Testing eight moments of two boson modes

The a are boson annihilation operators. Does any state have these means?
  (a) ⟨a₁³⟩ = −1, ⟨a₁a₂⟩ = −0.1, ⟨a₁†a₁⟩ = 0.45, ⟨a₂†a₂⟩ = 1.9, ⟨a₂†a₁²⟩ = −0.5, ⟨a₁†²a₁²⟩ = 0.3, ⟨a₁†a₁²a₂⟩ = −0.5, ⟨a₁†a₂†a₁a₂⟩ = 0.05
  (b) ⟨a₁³⟩ = 0, ⟨a₁a₂⟩ = 0.04, ⟨a₁†a₁⟩ = 0.48, ⟨a₂†a₂⟩ = 1.38, ⟨a₂†a₁²⟩ = 0.08, ⟨a₁†²a₁²⟩ = 0.32, ⟨a₁†a₁²a₂⟩ = 0, ⟨a₁†a₂†a₁a₂⟩ = 0.08
  (c) ⟨a₁³⟩ = 0, ⟨a₁a₂⟩ = −0.3, ⟨a₁†a₁⟩ = 0.14, ⟨a₂†a₂⟩ = 0.78, ⟨a₂†a₁²⟩ = 0.3, ⟨a₁†²a₁²⟩ = 0.2, ⟨a₁†a₁²a₂⟩ = −0.5, ⟨a₁†a₂†a₁a₂⟩ = 0.2
  (d) ⟨a₁³⟩ = −0.4, ⟨a₁a₂⟩ = 0.55, ⟨a₁†a₁⟩ = 0.2, ⟨a₂†a₂⟩ = 0.9, ⟨a₂†a₁²⟩ = 0.1, ⟨a₁†²a₁²⟩ = 0.4, ⟨a₁†a₁²a₂⟩ = 0.5, ⟨a₁†a₂†a₁a₂⟩ = 0.35

(a) For A = x₁·a₁ + x₂·a₁†² + x₃·a₁†a₂ with real x, every state has ⟨A†A⟩ = xᵀMx ≥ 0. Here Mᵢⱼ is the real part of ⟨Oᵢ†Oⱼ⟩, for the operators O in A. The given means are real, so the adjoint of each operator has the same mean:
  M₁₁ = ⟨a₁†a₁⟩; M₁₂ = ⟨a₁³⟩; M₁₃ = ⟨a₂†a₁²⟩
  M₂₂ = 2 + 4⟨a₁†a₁⟩ + ⟨a₁†²a₁²⟩; M₂₃ = 2⟨a₁a₂⟩ + ⟨a₁†a₁²a₂⟩
  M₃₃ = ⟨a₂†a₂⟩ + ⟨a₁†a₂†a₁a₂⟩
With the given numbers, M = [[0.45, −1, −0.5], [−1, 4.1, −0.7], [−0.5, −0.7, 1.95]]. No principal 2 × 2 minor is negative. Completing squares,
  20xᵀMx = (1/9)(9x₁ − 20x₂ − 10x₃)² + (2/1521)(169x₂ − 163x₃)² − (1191/169)x₃².

The squared forms are independent, so a negative coefficient makes xᵀMx negative for some x, and no state has these means. For example, A = 3a₁ + a₁†a₂ + a₁†² demands 2 + 4⟨a₁a₂⟩ + 13⟨a₁†a₁⟩ + ⟨a₂†a₂⟩ + 6⟨a₂†a₁²⟩ + 6⟨a₁³⟩ + ⟨a₁†a₂†a₁a₂⟩ + 2⟨a₁†a₁²a₂⟩ + ⟨a₁†²a₁²⟩ ≥ 0, but 2 + 4·(−0.1) + 13·0.45 + 1.9 + 6·(−0.5) + 6·(−1) + 0.05 + 2·(−0.5) + 0.3 = −0.3.

(b) With the given numbers, M = [[0.48, 0, 0.08], [0, 4.24, 0.08], [0.08, 0.08, 1.46]]. Completing squares,
  50xᵀMx = (2/3)(6x₁ + x₃)² + (4/53)(53x₂ + x₃)² + (11489/159)x₃².

No square has a negative coefficient, which proves nothing by itself. But the means are those of (−1 + 2a₁† − a₂† − 2a₁†a₂† − 2a₁†² + 4a₂†²)|0⟩, of squared norm 50.

(c) With the given numbers, M = [[0.14, 0, 0.3], [0, 2.76, −1.1], [0.3, −1.1, 0.98]]. Completing squares,
  50xᵀMx = (1/7)(7x₁ + 15x₃)² + (1/826)(−385x₂ + 118x₃)² − (4891/118)x₂².

No state has these means: A = 3a₁ − 2a₁†a₂ − a₁†² demands 2 + 8⟨a₁a₂⟩ + 13⟨a₁†a₁⟩ + 4⟨a₂†a₂⟩ − 12⟨a₂†a₁²⟩ − 6⟨a₁³⟩ + 4⟨a₁†a₂†a₁a₂⟩ + 4⟨a₁†a₁²a₂⟩ + ⟨a₁†²a₁²⟩ ≥ 0, but 2 + 8·(−0.3) + 13·0.14 + 4·0.78 − 12·0.3 + 4·0.2 + 4·(−0.5) + 0.2 = −0.06.

(d) With the given numbers, M = [[0.2, −0.4, 0.1], [−0.4, 3.2, 1.6], [0.1, 1.6, 1.25]]. Completing squares,
  20xᵀMx = (2x₁ − 4x₂ + x₃)² + 6(3x₂ + 2x₃)² − 6x₂².

No state has these means: A = 4a₁ − 3a₁†a₂ + 2a₁†² demands 8 − 24⟨a₁a₂⟩ + 32⟨a₁†a₁⟩ + 9⟨a₂†a₂⟩ − 24⟨a₂†a₁²⟩ + 16⟨a₁³⟩ + 9⟨a₁†a₂†a₁a₂⟩ − 12⟨a₁†a₁²a₂⟩ + 4⟨a₁†²a₁²⟩ ≥ 0, but 8 − 24·0.55 + 32·0.2 + 9·0.9 − 24·0.1 + 16·(−0.4) + 9·0.35 − 12·0.5 + 4·0.4 = −0.75.